Glauber dynamics of the Ising ferromagnet in a field on the ruby lattice 3.4.6.4

Every site of the ruby lattice 3.4.6.4 (each site has 2 hexagon bonds and 2 triangle bonds) has a spin + or −. A configuration's weight has a factor 5/2 per hexagon bond with equal spins, 10/9 per triangle bond with equal spins and 2 per +. At rate 1 each site is redrawn given the rest. Bound the generator's least nonzero decay rate Δ, for all large periodic systems whose sides are multiples of 6 cells.

All bounds and ranges are rounded outwards (lower limits down, upper ones up). The percentage width comes from the printed bounds.

Dobrushin's bound. A one-site difference between two coupled copies heals at rate 1. It spreads to a neighbour no faster than its influence, the total variation by which it changes that neighbour's law. So Δ ≥ 1 − Σ influence. Throughout, outside neighbours are treated as independent, even if shared or adjacent, which only adds cases. A site's law, as one neighbour (the partner) changes, with one row for each value of its odds:
other neighbours | odds +:− without the partner | P(+) if the partner is +, − | influence (decimals rounded up)
hexagon bond:
hexagon +, triangle ++ | 500:81 | 1250/1331, 200/281 | 0.2274
hexagon +, triangle +− | 5:1 | 25/27, 2/3 | 7/27
hexagon +, triangle −− | 81:20 | 81/89, 81/131 | 0.2918
hexagon −, triangle ++ | 80:81 | 200/281, 32/113 | 0.4286
hexagon −, triangle +− | 4:5 | 2/3, 8/33 | 14/33
hexagon −, triangle −− | 81:125 | 81/131, 162/787 | 0.4125
triangle bond:
hexagon ++, triangle + | 125:9 | 1250/1331, 25/27 | 475/35937
hexagon ++, triangle − | 45:4 | 25/27, 81/89 | 38/2403
hexagon +−, triangle + | 20:9 | 200/281, 2/3 | 38/843
hexagon +−, triangle − | 9:5 | 2/3, 81/131 | 19/393
hexagon −−, triangle + | 16:45 | 32/113, 8/33 | 152/3729
hexagon −−, triangle − | 36:125 | 8/33, 162/787 | 950/25971
With the largest influences rounded up, 1 − (2·0.4286 + 2·19/393) gives Δ ≥ 0.0461.

Pairs. Minus the generator is a sum H of projectors hₓ = 1 − (conditional average over site x), which commute unless adjacent, so H² ≥ H + Σ{h,h′} over bonds. Also {h,h′} ≥ −c(h + h′), with c the two sites' maximal correlation given the rest. The largest distinct values:
bond | their odds without each other | joint weights | c²
hexagon | 80:81, 80:81 | [[6400,2592], [2592,6561]] | 0.18366
triangle | 9:5, 9:5 | [[162,81], [81,50]] | 1539²/(243·131·243·131) = 361/154449
So the largest c on each bond equals the largest influence, and this gains nothing on Dobrushin.

The coefficient of h may depend on the other sites, which h leaves alone. An exact check shows {h,h′} + ah + a′h′ ≥ 0 with these a, listed by the site's odds without its partner, for partner +, −:
hexagon bond: 500:81 → 0.38, 0.13; 5:1 → 0.38, 0.17; 81:20 → 0.39, 0.2; 80:81 → 0.55, 0.34; 81:125 → 0.53, 0.37; 4:5 → 0.54, 0.35
triangle bond: 125:9 → 0.02, 0.01; 45:4 → 0.02, 0.01; 20:9 → 0.06, 0.03; 36:125 → 0.06, 0.03; 9:5 → 0.06, 0.03; 16:45 → 0.06, 0.05
Over its bonds, a site's a add up, for example, to 0.13 + 0.55 + 2·0.06 = 0.8 amid hexagon +−, triangle ++; 0.17 + 0.54 + 0.03 + 0.06 = 0.8 amid hexagon +−, triangle +−; 2·0.39 + 2·0.01 = 0.8 amid hexagon ++, triangle −−; 0.2 + 0.53 + 2·0.03 = 0.79 amid hexagon +−, triangle −−; 2·0.34 + 2·0.06 = 0.8 amid hexagon −−, triangle ++; 2·0.35 + 0.06 + 0.05 = 0.81 amid hexagon −−, triangle +−; 2·0.37 + 2·0.03 = 0.8 amid hexagon −−, triangle −−. The largest possible sum is 0.81, so Δ ≥ 0.19.

Clusters. A semidefinite program shares the products in H² among the bonds and the connected sets of k sites, so that each set's Σb{h,h′} + Σah is ≥ 0 for every boundary. Then Δ ≥ 1 − Σa, summed over the sets that contain a site.
k | shapes | boundary cases | Δ ≥ (each a constant) | Δ ≥ (each a depends on the neighbours) | unknowns in the latter | seconds
2 | 2 | 42 | 0.0461 | 0.218 | 24 | 0.06
3 | 3 | 259 | 0.132 | 0.293 | 100 | 0.3
4 | 7 | 1645 | 0.187 | 0.333 | 273 | 14
Without the positive products of non-neighbours, k = 4 gives 0.238.

Upper bound. Δ ≤ ⟨H²⟩/⟨H⟩ for any test function. Take Σεₓuₓ, with u = 1, −1 on +, − and ε of one sign. With dₓ = hₓuₓ, the ratio is 1 + 2Σ_bonds Re(ε*ε′)⟨dd′⟩/Σ_sites |ε|²⟨d²⟩. Each average lies between its extremes over all boundary conditions of a surrounding patch:
patch | ⟨d²⟩ | ⟨dd′⟩ hexagon | ⟨dd′⟩ triangle | Δ ≤
8 sites (0.01 s) | 0.331 to 0.675 | −0.229 to −0.087 | −0.0243 to −0.0062 | 0.724
10 sites (0.02 s) | 0.345 to 0.628 | −0.219 to −0.088 | −0.0234 to −0.0063 | 0.700
14 sites (0.03 s) | 0.362 to 0.535 | −0.209 to −0.089 | −0.019 to −0.0068 | 0.642
20 sites (0.5 s) | 0.374 to 0.435 | −0.125 to −0.1 | −0.0144 to −0.0074 | 0.507
Per cell, the last is 1 + (−12·0.1 − 12·0.0074)/(6·0.435). So 0.333 ≤ Δ ≤ 0.507, a width of 34% of the upper bound.